Overlapping pair projectors on a graph of eight sites and eight bonds

Each site has d states, and Pᵢⱼ projects two sites on the pair state (i,j) = Σₖ|kk⟩/√d. Enclose the lowest eigenvalue E₀ of
  (a) H = −2P₁₂ − 3P₂₃ − 2P₂₄ − 3P₃₅ − 2P₄₆ − 2P₄₇ − 3P₅₈ − 3P₇₈, with d = 5
  (b) H = −P₁₂ − P₂₃ − P₂₄ − P₃₅ − P₄₆ − P₄₇ − 3P₅₈ − P₇₈, with d = 3
  (c) H = −4P₁₂ − 2P₂₃ − 2P₂₄ − 4P₃₅ − 4P₄₆ − 2P₄₇ − 3P₅₈ − 4P₇₈, with d = 4
  (d) H = −2P₁₂ − 3P₂₃ − 2P₂₄ − 2P₃₅ − 2P₄₆ − 3P₄₇ − 2P₅₈ − 2P₇₈, with d = 3

Bounds, including intermediate ones, are rounded outwards (lower ones down, upper ones up). Percentages come from the rounded numbers as printed.

(a) Giving each term its own lowest eigenvalue, E₀ ≥ −20. Two projectors that share a site obey PP′P = P/d², so their ranges overlap by 1/d. Divide each bond's coupling into weights w for its two ends. Around one site, Σ wP is then at most the top eigenvalue of the Gram matrix with diagonal w and other entries √(ww′)/d. That matrix is diagonal plus rank one, so a number λ, no less than any w, is at least that eigenvalue if Σ w/(dλ − (d − 1)w) ≤ 1. Split −H into the left sides of
  2P₁₂ + (3/2)P₂₃ + P₂₄ ≤ 2.29, as 2/3.45 + 1.5/5.45 + 1/7.45 ≤ 0.9892
  (3/2)P₂₃ + 2P₃₅ ≤ 2.18, as 1.5/4.9 + 2/2.9 ≤ 0.9958
  P₂₄ + 2P₄₆ + (3/2)P₄₇ ≤ 2.29, as 1/7.45 + 2/3.45 + 1.5/5.45 ≤ 0.9892
  P₃₅ + P₅₈ ≤ 1.2, as 1/2 + 1/2 = 1
  (1/2)P₄₇ + (1/2)P₇₈ ≤ 0.6, as 0.5/1 + 0.5/1 = 1
  2P₅₈ + (5/2)P₇₈ ≤ 2.77, as 2/5.85 + 2.5/3.85 ≤ 0.9913
So E₀ ≥ −11.33.

For an upper bound, take 4a + b with a = (1,2)(3,5)(4,6)(7,8), b = (1,5)(2,3)(4,6)(7,8). Two such products, drawn together, form loops, and overlap by d^(loops − pairs). Pᵢⱼ multiplies that by 1 if i and j are an odd number of steps apart on a loop, by 1/d if an even number, and by 1/d² if on different loops. So
  ⟨a|H|a⟩ = −(10 + 10/25) = −52/5
  ⟨a|b⟩ = 1/5, ⟨a|H|b⟩ = −(1/5)(13 + 7/25) = −332/125
  ⟨b|H|b⟩ = −(8 + 12/25) = −212/25
and ⟨H⟩ = [16·(−52/5) + 8·(−332/125) − 212/25]/[16 + 8·(1/5) + 1] = −8172/775 ≤ −10.5445.

Hence −11.33 ≤ E₀ ≤ −10.5445, a gap of 8.1% of the trial energy's depth below the spectrum's mean (at −4/5).

(b) Term by term, E₀ ≥ −10. Split −H into the left sides of
  P₁₂ + P₂₃ + (1/2)P₂₄ ≤ 1.46, as 1/2.38 + 1/2.38 + 0.5/3.38 ≤ 0.9883
  (1/2)P₂₄ + P₄₆ + P₄₇ ≤ 1.46, as 0.5/3.38 + 1/2.38 + 1/2.38 ≤ 0.9883
  P₃₅ + (3/2)P₅₈ ≤ 1.73, as 1/3.19 + 1.5/2.19 ≤ 0.9985
  (3/2)P₅₈ + P₇₈ ≤ 1.73, as 1.5/2.19 + 1/3.19 ≤ 0.9985
So E₀ ≥ −6.38.

For an upper bound, take a + b + c with a = (1,2)(3,6)(4,7)(5,8), b = (1,7)(2,3)(4,6)(5,8), c = (1,2)(3,7)(4,6)(5,8). So
  ⟨a|H|a⟩ = −(5 + 5/9) = −50/9
  ⟨a|b⟩ = 1/9, ⟨a|H|b⟩ = −(1/9)(8 + 2/9) = −74/81
  ⟨a|c⟩ = 1/3, ⟨a|H|c⟩ = −(1/3)(6 + 4/9) = −58/27
  ⟨b|H|b⟩ = −(5 + 5/9) = −50/9
  ⟨b|c⟩ = 1/3, ⟨b|H|c⟩ = −(1/3)(6 + 4/9) = −58/27
  ⟨c|H|c⟩ = −(5 + 5/9) = −50/9
and ⟨H⟩ = [−50/9 + 2·(−74/81) + 2·(−58/27) − 50/9 + 2·(−58/27) − 50/9]/[1 + 2·(1/9) + 2·(1/3) + 1 + 2·(1/3) + 1] = −2194/369 ≤ −5.9457.

Hence −6.38 ≤ E₀ ≤ −5.9457, a gap of 9.0% of the trial energy's depth below the spectrum's mean (at −10/9). Numerically (uncertified) E₀ ≈ −6.2611, so the upper bound has 73% of the slack.

(c) Term by term, E₀ ≥ −25. Split −H into the left sides of
  4P₁₂ + 2P₂₃ + P₂₄ ≤ 4.33, as 4/5.32 + 2/11.32 + 1/14.32 ≤ 0.9984
  P₂₄ + 4P₄₆ + 2P₄₇ ≤ 4.33, as 1/14.32 + 4/5.32 + 2/11.32 ≤ 0.9984
  4P₃₅ + (3/2)P₅₈ ≤ 4.15, as 4/4.6 + 1.5/12.1 ≤ 0.9936
  (3/2)P₅₈ + 4P₇₈ ≤ 4.15, as 1.5/12.1 + 4/4.6 ≤ 0.9936
So E₀ ≥ −16.96.

For an upper bound, take 4a + b with a = (1,2)(3,5)(4,6)(7,8), b = (1,2)(3,7)(4,6)(5,8). So
  ⟨a|H|a⟩ = −(16 + 9/16) = −265/16
  ⟨a|b⟩ = 1/4, ⟨a|H|b⟩ = −(1/4)(19 + 6/16) = −155/32
  ⟨b|H|b⟩ = −(11 + 14/16) = −95/8
and ⟨H⟩ = [16·(−265/16) + 8·(−155/32) − 95/8]/[16 + 8·(1/4) + 1] = −2525/152 ≤ −16.6118.

Hence −16.96 ≤ E₀ ≤ −16.6118, a gap of 2.3% of the trial energy's depth below the spectrum's mean (at −25/16).

(d) Term by term, E₀ ≥ −18. Split −H into the left sides of
  2P₁₂ + 2P₂₃ + P₂₄ ≤ 2.91, as 2/4.73 + 2/4.73 + 1/6.73 ≤ 0.9943
  P₂₃ + P₃₅ ≤ 4/3, as 1/2 + 1/2 = 1
  P₂₄ + 2P₄₆ + 2P₄₇ ≤ 2.91, as 1/6.73 + 2/4.73 + 2/4.73 ≤ 0.9943
  P₃₅ + P₅₈ ≤ 4/3, as 1/2 + 1/2 = 1
  P₄₇ + P₇₈ ≤ 4/3, as 1/2 + 1/2 = 1
  P₅₈ + P₇₈ ≤ 4/3, as 1/2 + 1/2 = 1
So E₀ ≥ −1673/150 ≥ −11.1534.

For an upper bound, take 2a + b + c with a = (1,2)(3,5)(4,6)(7,8), b = (1,2)(3,5)(4,7)(6,8), c = (1,5)(2,3)(4,6)(7,8). So
  ⟨a|H|a⟩ = −(8 + 10/9) = −82/9
  ⟨a|b⟩ = 1/3, ⟨a|H|b⟩ = −(1/3)(11 + 7/9) = −106/27
  ⟨a|c⟩ = 1/3, ⟨a|H|c⟩ = −(1/3)(11 + 7/9) = −106/27
  ⟨b|H|b⟩ = −(7 + 11/9) = −74/9
  ⟨b|c⟩ = 1/9, ⟨b|H|c⟩ = −(1/9)(14 + 4/9) = −130/81
  ⟨c|H|c⟩ = −(7 + 11/9) = −74/9
and ⟨H⟩ = [4·(−82/9) + 4·(−106/27) + 4·(−106/27) − 74/9 + 2·(−130/81) − 74/9]/[4 + 4·(1/3) + 4·(1/3) + 1 + 2·(1/9) + 1] = −443/45 ≤ −9.8444.

Hence −11.1534 ≤ E₀ ≤ −9.8444, a gap of 17% of the trial energy's depth below the spectrum's mean (at −2). Numerically E₀ ≈ −10.4686, so the lower bound has 52% of the slack.